A particle in a polyiamond of 40 triangles

·· ▲A ·· ▲B ·· ·· ·· ·· ·· ··
·· ▼C ▲D ▼E ▲F ▼G ▲H ·· ·· ··
·· ▲I ▼J ▲K ▼L ▲M ▼N ▲O ·· ··
▲P ▼Q ▲R ▼S ▲T ▼U ▲V ▼W ▲X ▼Y
▼Z ▲a ▼b ▲c ▼d ▲e ▼f ▲g ▼h ··
·· ·· ▲i ▼j ▲k ▼l ▲m ▼n ·· ··

These equilateral triangles of side 1 are joined along their common edges. Bound the lowest eigenvalue λ₁ of the continuum −∇² with hard walls. Where is the particle?

Bounds are rounded outwards (lower ones down, upper ones up), and the tabulated levels μ are rounded down. Gaps come from the printed bounds.

The area is 10√3, so Faber–Krahn gives λ₁ ≥ 1.048. Along the three lattice directions, chord lengths ℓ are at most (6, 5, 5) in T and d; (5, 5, 5) in U; (6, 5, 4) in S and e. Each chord costs at least π²/ℓ², |∇ψ|² is 2/3 of the three squared derivatives' sum, and no triangle, listed or not, has a smaller Σ1/ℓ² than the first, so λ₁ ≥ (2π²/3)(1/36 + 1/25 + 1/25) ≥ 0.7091.

Crouzeix–Raviart functions are linear on each triangle and match only at edge midpoints. Their lowest level μ obeys μu = 16u − 4s, where s sums u over the other edges of an edge's two triangles. By Collatz–Wielandt, the largest s/u for any positive u on the 50 inner edges bounds μ from below:

edge | u | s | s/u ≤
AC | 7 | 24 | 3.429
BE | 21 | 36 + 41 = 77 | 3.667
CD | 24 | 7 + 36 + 45 = 88 | 3.667
DE | 36 | 21 + 24 + 45 + 41 = 131 | 3.639
DJ | 45 | 24 + 36 + 40 + 68 = 168 | 3.734
EF | 41 | 21 + 36 + 33 + 63 = 153 | 3.732
FG | 33 | 41 + 63 + 18 = 122 | 3.697
FL | 63 | 41 + 33 + 80 + 79 = 233 | 3.699
GH | 18 | 33 + 32 = 65 | 3.612
HN | 32 | 18 + 63 + 36 = 117 | 3.657
IJ | 40 | 45 + 33 + 68 = 146 | 3.650
IQ | 33 | 40 + 27 + 56 = 123 | 3.728
JK | 68 | 45 + 40 + 80 + 88 = 253 | 3.721
KL | 80 | 63 + 68 + 88 + 79 = 298 | 3.725
KS | 88 | 68 + 80 + 82 + 98 = 328 | 3.728
LM | 79 | 63 + 80 + 63 + 88 = 294 | 3.722
MN | 63 | 32 + 79 + 88 + 36 = 235 | 3.731
MU | 88 | 79 + 63 + 99 + 87 = 328 | 3.728
NO | 36 | 32 + 63 + 37 = 132 | 3.667
OW | 37 | 36 + 63 + 37 = 136 | 3.676
PQ | 27 | 33 + 11 + 56 = 100 | 3.704
PZ | 11 | 27 + 14 = 41 | 3.728
QR | 56 | 33 + 27 + 82 + 64 = 206 | 3.679
RS | 82 | 88 + 56 + 64 + 98 = 306 | 3.732
Rb | 64 | 56 + 82 + 38 + 62 = 238 | 3.719
ST | 98 | 88 + 82 + 99 + 96 = 365 | 3.725
TU | 99 | 88 + 98 + 96 + 87 = 369 | 3.728
Td | 96 | 98 + 99 + 78 + 82 = 357 | 3.719
UV | 87 | 88 + 99 + 63 + 74 = 324 | 3.725
VW | 63 | 37 + 87 + 74 + 37 = 235 | 3.731
Vf | 74 | 87 + 63 + 72 + 54 = 276 | 3.730
WX | 37 | 37 + 63 + 16 + 22 = 138 | 3.730
XY | 16 | 37 + 22 = 59 | 3.688
Xh | 22 | 37 + 16 + 28 = 81 | 3.682
Za | 14 | 11 + 38 = 49 | 3.500
ab | 38 | 64 + 14 + 62 = 140 | 3.685
bc | 62 | 64 + 38 + 78 + 51 = 231 | 3.726
cd | 78 | 96 + 62 + 51 + 82 = 291 | 3.731
cj | 51 | 62 + 78 + 22 + 28 = 190 | 3.726
de | 82 | 96 + 78 + 72 + 58 = 304 | 3.708
ef | 72 | 74 + 82 + 58 + 54 = 268 | 3.723
el | 58 | 82 + 72 + 31 + 28 = 213 | 3.673
fg | 54 | 74 + 72 + 28 + 26 = 200 | 3.704
gh | 28 | 22 + 54 + 26 = 102 | 3.643
gn | 26 | 54 + 28 + 15 = 97 | 3.731
ij | 22 | 51 + 28 = 79 | 3.591
jk | 28 | 51 + 22 + 31 = 104 | 3.715
kl | 31 | 58 + 28 + 28 = 114 | 3.678
lm | 28 | 58 + 31 + 15 = 104 | 3.715
mn | 15 | 26 + 28 = 54 | 3.600

So μ ≥ 16 − 4×56/15 = 16/15, from DJ. Liu's bound 1/λ₁ ≤ 1/μ + (0.1893h)² allows for what such functions miss on triangles of side h. With h = 1 it gives λ₁ ≥ 1.027. From above, take a continuous piecewise linear ψ with these values on the lattice with h = 1/2, where dots lie on the wall:

         ·       ·
       ·   ·   ·   ·
     ·   0   ·   2   ·   ·   ·
       ·   2   5   6   6   4   ·
         ·   7  10  11  10   6   ·
       ·   7  12  15  16  13   7   ·
     ·   6  12  17  19  18  14   7   ·   ·   ·
   ·   5  10  16  19  20  18  13   6   2   ·
 ·   3   7  12  16  19  18  15  10   4   ·
   ·   3   6  10  14  16  14  11   5   ·
     ·   ·   ·   8  11  11   9   5   ·
           ·   2   5   6   5   4   ·
         ·   ·   ·   ·   ·   ·   ·

With Σψ² = 7434 and Σψψ′ = 20565 over neighbouring pairs, λ₁ ≤ 32(22302 − 20565)/(22302 + 20565) ≤ 1.297. On finer meshes, the same two methods give:

h | edges | μ | lower | upper | gap/upper | time
1/2 | 220 | 1.1959 | 1.183 | 1.287 | 8.1% | 10 ms
1/4 | 920 | 1.2184 | 1.215 | 1.251 | 2.9% | 20 ms
1/8 | 3760 | 1.2269 | 1.226 | 1.239 | 1.0% | 50 ms
1/16 | 15200 | 1.23027 | 1.2300 | 1.2350 | 0.40% | 0.8 s (also bounding λ₂ to λ₅)

Given λ₂ ≥ 2.81 from the last mesh, Lehmann–Goerisch with 2809 quartic functions narrows this to 1.232454 ≤ λ₁ ≤ 1.232473.

From the largest down, the probabilities in the best trial state, and in brackets those of the Crouzeix–Raviart eigenvector at h = 1 (both uncertified), are T 10.0% (9.5%), U 9.0% (8.4%), S 8.1% (8.0%), d 7.3% (7.2%), M 6.3% (5.9%), K 6.1% (6.2%), V 6.1% (5.6%), L 5.5% (5.4%), e 5.1% (4.9%), f 4.8% (4.4%), R 4.5% (4.5%), c 3.5% (4.1%) and the other 28 together 23.7% (25.9%).